Barta and Temple with polynomials for a quadratic-plus-quartic potential in a disc

(a) A particle in the unit disc, with ψ = 0 on the boundary, has H = −∇² + V with V = 12r⁴ − 2r² (ħ²/2m = 1). E₀ is its lowest energy. Enclose E₀.
(b) As in (a), with V = 12r⁴ − 30r².

Bounds are rounded outwards (lower ones down, upper ones up), the second level without V is rounded down, and energy variances are rounded up. Gaps and percentages come from the rounded numbers as printed.

(a) The ground state has no node, so work among radial states. Here ∇²ψ = ψ″ + ψ′/r, with weight r.

If ψ > 0 inside, Barta's inequality gives E₀ ≥ inf U, where U = Hψ/ψ.

For ψ = (1 − r²)(1 − r²/3) = 1 − 4r²/3 + r⁴/3, Hψ = 16/3 − 22r²/3 + 44r⁴/3 − 50r⁶/3 + 4r⁸, and
  (3 − r²)(U − 21/4) = 1/4 − 3r²/4 + 38r⁴ − 12r⁶ = (9/16)(r² − 2/3)² + r⁴(599/16 − 12r²) ≥ 0
so E₀ ≥ 21/4 = 5.25.

For ψ = (1 − r²)(1 − 5r²/8 + 3r⁴/16) = 1 − 13r²/8 + 13r⁴/16 − 3r⁶/16, Hψ = 13/2 − 15r² + 22r⁴ − 169r⁶/8 + 81r⁸/8 − 9r¹⁰/4, and
  (1 − r)(1 + r)(16 − 10r² + 3r⁴)(U − 95/16) = 9 − 685r²/8 + 4397r⁴/16 − 5123r⁶/16 + 162r⁸ − 36r¹⁰ = (r² − 1/4)²[(1 − r²)[36(r² − 3/2)² + 911/16] + 157/32] + 37/512 + 299r²/256 ≥ 0
so E₀ ≥ 95/16 = 5.9375.

Without V the second level of this sector is j² > 30, with j the second zero of the Bessel function of order 0. As
  V + 1/8 = 1/8 − 2r² + 12r⁴ = 8(r² − 1/8)² + 4r⁴ ≥ 0
H's second level is E₁ ≥ 30 − 1/8 > 29 = ρ. If E₁ ≥ ρ, then (H − E₀)(H − ρ) ≥ 0, so a state of mean energy η < ρ and variance σ² gives Temple's bounds η − σ²/(ρ − η) ≤ E₀ ≤ η.

For ψ = 1 − 7r²/4 + r⁴ − r⁶/4, (H − 6)ψ = 1 − 15r²/2 + 37r⁴/2 − 43r⁶/2 + 25r⁸/2 − 3r¹⁰. Averaging over the normalized measure, ⟨rⁿ⟩ = 2/(n + 2). Then
  ‖ψ‖² = ⟨1 − 7r²/2 + 81r⁴/16 − 4r⁶ + 15r⁸/8 − r¹⁰/2 + r¹²/16⟩ = 1 − 7/4 + 27/16 − 1 + 3/8 − 1/12 + 1/112 = 5/21
  (ψ, (H − 6)ψ) = ⟨1 − 37r²/4 + 261r⁴/8 − 493r⁶/8 + 141r⁸/2 − 51r¹⁰ + 185r¹²/8 − 49r¹⁴/8 + 3r¹⁶/4⟩ = 1 − 37/8 + 87/8 − 493/32 + 141/10 − 17/2 + 185/56 − 49/64 + 1/12 = 437/6720
  ‖(H − 6)ψ‖² = ⟨1 − 15r² + 373r⁴/4 − 641r⁶/2 + 2759r⁸/4 − 989r¹⁰ + 3879r¹²/4 − 1297r¹⁴/2 + 1141r¹⁶/4 − 75r¹⁸ + 9r²⁰⟩ = 1 − 15/2 + 373/12 − 641/8 + 2759/20 − 989/6 + 3879/28 − 1297/16 + 1141/36 − 15/2 + 9/11 = 3373/55440
so η = 6 + (437/6720)/(5/21) = 10037/1600 and σ² = (3373/55440)/(5/21) − (437/1600)² < 0.181. Thus E₀ ≥ 10037/1600 − 0.181/(29 − 10037/1600) > 6.2651.

So 6.2651 ≤ E₀ ≤ 6.2732, a gap of 0.14% of the kinetic energy (5.81). Numerically (uncertified) E₀ ≈ 6.26627. On the same scale the lower bounds 5.2500, 5.9375 and 6.2651 miss it by 17%, 5.7% and 0.020%, and the upper by 0.12%.

(b) For ψ = (1 − r²)(1 + r²) = 1 − r⁴, Hψ = −14r² + 12r⁴ + 30r⁶ − 12r⁸, and
  (1 − r)(1 + r)(1 + r²)(U + 14/5) = 14/5 − 14r² + 46r⁴/5 + 30r⁶ − 12r⁸ = (r² − 1/3)²[r²(22 − 12r²) + 126/5] + 16r²/45 ≥ 0
so E₀ ≥ −14/5 = −2.8.

For ψ = (1 − r²)(1 + 6r²/5 − 9r⁴/10) = 1 + r²/5 − 21r⁴/10 + 9r⁶/10, Hψ = −4/5 + 18r²/5 − 132r⁴/5 + 327r⁶/5 − 261r⁸/5 + 54r¹⁰/5, and
  (1 − r)(1 + r)(10 + 12r² − 9r⁴)(U + 5/6) = 1/3 + 113r²/3 − 563r⁴/2 + 1323r⁶/2 − 522r⁸ + 108r¹⁰ = (r² − 1/3)²[r²(1 − r²)(342 − 108r²) + 15r²/2 + 3/2] + (1/6)(1 − r²) ≥ 0
so E₀ ≥ −5/6 > −0.8334.

As
  V + 18 = 18 − 30r² + 12r⁴ = (1 − r²)(18 − 12r²) ≥ 0
H's second level is E₁ ≥ 30 − 18 = 12 = ρ.

For ψ = 1 + r²/4 − 9r⁴/4 + r⁶, (H + 1)ψ = 25r²/4 − 135r⁴/4 + 143r⁶/2 − 57r⁸ + 12r¹⁰. Averaging over the normalized measure, ⟨rⁿ⟩ = 2/(n + 2). Then
  ‖ψ‖² = ⟨1 + r²/2 − 71r⁴/16 + 7r⁶/8 + 89r⁸/16 − 9r¹⁰/2 + r¹²⟩ = 1 + 1/4 − 71/48 + 7/32 + 89/80 − 3/4 + 1/7 = 1663/3360
  (ψ, (H + 1)ψ) = ⟨25r²/4 − 515r⁴/16 + 49r⁶ + 689r⁸/16 − 1575r¹⁰/8 + 811r¹²/4 − 84r¹⁴ + 12r¹⁶⟩ = 25/8 − 515/48 + 49/4 + 689/80 − 525/16 + 811/28 − 21/2 + 4/3 = 409/1680
  ‖(H + 1)ψ‖² = ⟨625r⁴/16 − 3375r⁶/8 + 32525r⁸/16 − 22155r¹⁰/4 + 36439r¹²/4 − 8961r¹⁴ + 4965r¹⁶ − 1368r¹⁸ + 144r²⁰⟩ = 625/48 − 3375/32 + 6505/16 − 7385/8 + 36439/28 − 8961/8 + 1655/3 − 684/5 + 144/11 = 2649/12320
so η = −1 + (409/1680)/(1663/3360) = −845/1663 and σ² = (2649/12320)/(1663/3360) − (818/1663)² < 0.193. Thus E₀ ≥ −845/1663 − 0.193/(12 + 845/1663) > −0.5236.

So −0.5236 ≤ E₀ ≤ −0.5081, a gap of 0.24% of the kinetic energy (6.52). Numerically (uncertified) E₀ ≈ −0.51135. On the same scale the lower bounds −2.8000, −0.8334 and −0.5236 miss it by 35%, 4.9% and 0.19%, and the upper by 0.050%.